Boundary terms in a cluster bound for the Hubbard model on a chain with four-rings and four sites per cell at n = 1

Spin-½ electrons move on an infinite one-dimensional lattice with sites A, B, C and D in each cell. Each cell's bonds, with the far end's cell offset in brackets, are of three types:
  α: A–B, A–D
  β: B–C, C–D
  γ: A–A(1)
Coordination numbers are 4 for A, and 2 for B, C and D.

  H = −Σ_bonds t T_ij + Σ_sites (U/2) q_i²,

with T_ij = Σ_σ (c†_iσ c_jσ + h.c.) and q_i = n_i − 1. Here t = 1 and U = 1. There is n = 1 electron per site, and e is the ground-state energy per site.

Take the cluster A0 B0 C0 D0 A1 B1, with sites numbered 1 to 6 in that order. Sites are named by position, so B1 is site B of cell 1. Which equalities between the means of equivalent operators raise its lower bound on e most, starting from equal weights?

Bounds are rounded outwards (lower ones down, upper ones up). Gaps and percentages come from the printed numbers.

Averaging a ground state over the lattice's symmetries keeps its energy and gives equivalent terms equal means. The equivalent sites are B ~ D. So if a cluster operator h has the same total coefficient, for each type of term, as one cell of H, then 4e = ⟨h⟩, which is at least the lowest level λ of h over all sectors of particle number and Sᶻ. Particle–hole symmetry makes a chemical potential unnecessary. A cluster's means refer to the lowest state of h, or to a mixture if there are several. The cluster has the bonds α 12 14 56, β 23 34, γ 15. Equal weights give
  h = −(2/3)(T_12 + T_14 + T_56) − (T_15 + T_23 + T_34) + 0.25(q_1² + q_5²) + (1/3)(q_2² + q_4² + q_6²) + 0.5 q_3²,
and e ≥ −1.2160. The largest sector has 400 states. Some of the means that should agree are (uncertified)
  q_1² 0.424, q_5² 0.455;
  q_2² 0.314, q_4² 0.314, q_6² 0.236;
  T_12 0.578, T_14 0.578, T_56 1.130.

Upper bounds come from trial states. Uncorrelated sites, filled at random so as to minimize just the on-site terms, have energy 0. A Hartree–Fock state in a doubled cell (local spins up to 0.28, hardly any net spin) gives e ≤ −0.9993. Matrix-product states of bond dimension 16, 40 and 100 give e ≤ −0.9883, −1.0061 and −1.0104. A gap is the distance from a lower bound to −1.0104, relative to the energy 1.0104 gained over the uncorrelated sites.

If operators F and G are equivalent in the lattice, a multiple of F − G may be added to h, and the best one forces ⟨F⟩ = ⟨G⟩. We write S_i for the spin at i, X_ij = Σ_σ (c†_iσ c_jσ + h.c.)(n_i,−σ − ½), Y_ij = Σ_σ (c†_iσ c_jσ + h.c.)(n_i,−σ − n_j,−σ)², S_ij = ½ c†_i σ c_j + h.c. (σ being the Pauli matrices) and R_kij = c†_k↑ c†_k↓ (c_i↓ c_j↑ + c_j↓ c_i↑) + h.c. For the five types of operator whose means disagree most, among simple ones on up to three orbitals, imposing just the most violated relation gives
  T_56 − T_12, with mean 0.552: e ≥ −1.2066;
  Y_56 − Y_12, with mean 0.381: e ≥ −1.2087;
  S_4·S_16 − S_6·S_45, with mean 0.261: e ≥ −1.2141;
  S_2·S_16 − S_6·S_25, with mean 0.261: e ≥ −1.2141;
  q_2² T_15 − q_6² T_15, with mean 0.249: e ≥ −1.2078.
Each step below makes such trials and keeps the best, reoptimizing all coefficients. An arrow is a translation, and ~ another symmetry.
step | F | G | their sites | ⟨F⟩, ⟨G⟩ before | both after | lower bound | its rise as a share of the starting gap
1 | T_56 | T_12 | A1 B1 → A0 B0 | 1.130, 0.578 | 0.982 | −1.2066 | 4.6%
2 | T_56 | T_14 | A1 B1 ~ A0 D0 | 0.982, 0.231 | 0.636 | −1.1926 | 6.8%
3 | q_2² T_15 | q_6² T_15 | B0 A0 A1 ~ B1 A0 A1 | 0.540, 0.089 | 0.462 | −1.1741 | 9.0%
4 | q_4² T_15 | q_2² T_15 | D0 A0 A1 ~ B0 A0 A1 | 0.557, 0.462 | 0.508 | −1.1731 | 0.5%
5 | S_4·S_16 | S_6·S_45 | D0 A0 B1 ~ B1 D0 A1 | 0.147, 0.032 | 0.023 | −1.1723 | 0.4%
6 | X_61 | X_45 | B1 A0 ~ D0 A1 | 0.075, 0.032 | 0.043 | −1.1718 | 0.2%
7 | q_1² | q_5² | A0 → A1 | 0.459, 0.443 | 0.454 | −1.1715 | 0.1%
8 | S_1·S_4 | S_5·S_6 | A0 D0 ~ A1 B1 | −0.047, −0.059 | −0.051 | −1.1713 | 0.1%
9 | S_4·S_5 | S_1·S_6 | D0 A1 ~ A0 B1 | 0.018, 0.004 | 0.007 | −1.1703 | 0.5%
10 | q_2² T_35 | q_4² T_35 | B0 C0 A1 ~ D0 C0 A1 | −0.266, −0.280 | −0.273 | −1.1702 | 0.05%
11 | R_516 | R_125 | A1 A0 B1 ~ A0 B0 A1 | 0.269, 0.261 | 0.265 | −1.1701 | 0.05%
12 | q_1 T_45 | q_5 T_16 | A0 D0 A1 ~ A1 A0 B1 | −0.257, −0.268 | −0.261 | −1.1700 | 0.05%

Steps 3, 4, 5, 6, 8, 9, 10, 11 and 12 bring in operators that h did not contain. Rounded to three decimals, the final certificate adds to h
  0.15(T_56 − T_12) + 0.042(T_56 − T_14) + 0.095(q_2² T_15 − q_6² T_15) − 0.014(q_4² T_15 − q_2² T_15) + 0.132(S_4·S_16 − S_6·S_45) + 0.33(X_61 − X_45) + 0.257(q_1² − q_5²) + 0.724(S_1·S_4 − S_5·S_6) + 0.617(S_4·S_5 − S_1·S_6) + 0.079(q_2² T_35 − q_4² T_35) + 0.09(R_516 − R_125) + 0.068(q_1 T_45 − q_5 T_16).
With 0, 1, 2, … electrons the lowest levels are about 2.00, −0.29, −2.55, −3.60, −4.47, −4.680, −4.680, −4.680, −4.47, −3.60, −2.55, −0.29, 2.00. The proved minimum gives e ≥ −4.6800/4 = −1.1700.

Optimizing the weights of H's terms imposes 6 relations and gives −1.1737. Whole families, with P_ij = c†_i↑ c†_i↓ c_j↓ c_j↑ + h.c., add to that:
family | more relations | lower bound | share of that gap closed
+ X_ij | 5 | −1.1720 | 1.0%
+ q_k² T_ij | 14 | −1.1724 | 0.8%
+ q_k² S_i·S_j | 21 | −1.1726 | 0.7%
+ S_k·S_ij | 7 | −1.1726 | 0.7%
+ S_i·S_j | 5 | −1.1728 | 0.6%
+ P_ij | 5 | −1.1734 | 0.2%
+ q_i q_j | 5 | −1.1735 | 0.1%
+ the families on up to two orbitals together | 28 | −1.1711 | 1.6%
+ the families on up to three orbitals together | 84 | −1.1689 | 2.9%
The single families' largest mismatches at the optimized weights are X_61 0.106 against X_25 0.029; q_2² T_15 0.510 against q_6² T_15 0.483; q_1² S_5·S_6 −0.015 against q_5² S_1·S_2 −0.029; S_2·S_16 0.159 against S_6·S_25 0.028; S_5·S_6 −0.052 against S_1·S_2 −0.073; P_25 −0.006 against P_16 −0.015; q_2 q_5 −0.006 against q_1 q_6 −0.015.
The families Y_ij, R_kij, q_k T_ij and q_i² q_j², with 22 relations in all, gain next to nothing alone and have no row. The last row took 6 s from a warm start, and the twelve chosen relations reach 98% of its gain over their starting point.

The gap 0.1585 of the best bound splits among the terms of H by the difference of their uncertified means:
term | coefficient per site | mean in the bound | in the best trial state | part of the gap
T_ij on α bonds | −0.5 | 0.6384 | 0.7147 | −0.038
T_ij on β bonds | −0.5 | 1.2293 | 1.1821 | 0.024
T_ij on γ bonds | −0.25 | 1.6948 | 0.9981 | 0.174
Three smaller terms, not listed, make up −0.001.

Result: −1.1689 ≤ e ≤ −1.0104, a gap of 16%. The lower bound comes from adding the families on up to three orbitals together, by a separate certificate that is not shown. The best mean-field energy found, −0.9993, is too high by 0.0111 to 0.1696.